A Landau-level droplet of eight spin-polarized fermions at L = 51 with V₁ repulsion: bounds from smaller clusters

Eight spin-polarized fermions in the plane are restricted to one Landau level, with orbitals of angular momentum 0, 1, 2, … and total angular momentum L = 51, which leaves 764 states. A pair of relative angular momentum m (odd) has the energy V_m = 1 at m = 1 and 0 beyond. Bound the least interaction energy E.

Bounds are rounded outwards (lower ones down, upper ones up). Gaps come from the printed numbers.

The energy is Σ V_m n_m, where n_m ≥ 0 is the mean number of pairs with that m, so conditions on the n_m bound it from below. The m of the 28 pairs sum to 8/2 times the part of L that isn't in the centre of mass, so Σ m n_m ≤ 8·51/2 = 204, a mean m ≤ 51/7. That allows n₃ = 28, so it gives only E ≥ 0.

The guiding-centre structure factor at wave number √x is a mean square. Averaged over directions, that says S(x) = 4 exp(x/2) + Σ n_m L_m(x) ≥ 0, with Laguerre's L_m. With the first term rounded up, that optimum has S(1) ≈ 6.6 + 28·(−0.667) ≈ −12.1. Imposing it at 19 points up to x = 5 moves the optimum to n₃ ≈ 15.55, n₉ ≈ 3.84, n₁₁ ≈ 3.10, n₁₃ ≈ 3.68, n₁₅ ≈ 0.160 and n₂₃ ≈ 1.67, and gains nothing.

Clusters give another bound. Let e_k(M) be the least energy of k particles with angular momentum M. Any k of the eight have the same energy per pair as the whole, and a mean internal M ≤ 51(k − 1)/7, so the lower convex hull of e_k over all M ≤ 51 bounds that energy. Only M near the mean are listed, but the hull also takes in the others, bounded by diagonalization or by the hull for k − 1.
k = 3, mean M ≤ 102/7: the bound on e₃(9) is already 0, so there is no gain.
k = 4, mean M ≤ 153/7: the bound on e₄(18) is already 0, so there is no gain.
k = 5, mean M ≤ 204/7: for M = 25 to 34, e₅ ≥ 0.4191, 0.4191, 0.4191, 0.4191, 0.4191, 0, 0, 0, 0, 0. The hull rests on M = 25 and 30, so E ≥ (28/10)·[(6/35)·0.4191 + (29/35)·0] ≥ 0.20.
k = 6, mean M ≤ 255/7: for M = 32 to 41, e₆ ≥ 1.5481, 1.2347, 1.2347, 0.8329, 0.8329, 0.8329, 0.8329, 0.4146, 0.4146, 0.4129. The hull rests on M = 35 and 39, so E ≥ (28/15)·[(9/14)·0.8329 + (5/14)·0.4146] ≥ 1.27.

From above, the best single configuration, in the orbitals 0, 4, 5, 6, 7, 8, 9, 12, has n₁, n₃, …, n₁₅ ≈ 4.82, 5.69, 4.13, 2.72, 2.59, 2.65, 2.15, 1.60 and, from all its unrounded n_m, E ≤ 4.82. Diagonalization gives 3.38, 7.21, 4.33, 2.94, 2.37, 1.98, 1.68, 1.51 and E ≤ 3.39.
bound | largest matrix | E ≥ | gap/3.39 | time
pairs | 1 | 0.00 | 100% | –
pairs and S(x) | 1 | 0.00 | 100% | 0.1 s
k = 3 | 30 | 0.00 | 100% | 20 ms
k = 4 | 108 | 0.00 | 100% | 20 ms
k = 5 | 333 | 0.20 | 94% | 70 ms
k = 6 | 1206 | 1.27 | 63% | 1 s

For L = 48 to 53, the best of these methods, rerun at each L (reaching k = 7, 7, 7, 6, 6 and 6, with clusters capped at 1,600 states), put E in [2.71, 4.01], [2.52, 3.53], [2.33, 3.53], [1.27, 3.39], [1.13, 2.88], [0.99, 2.88].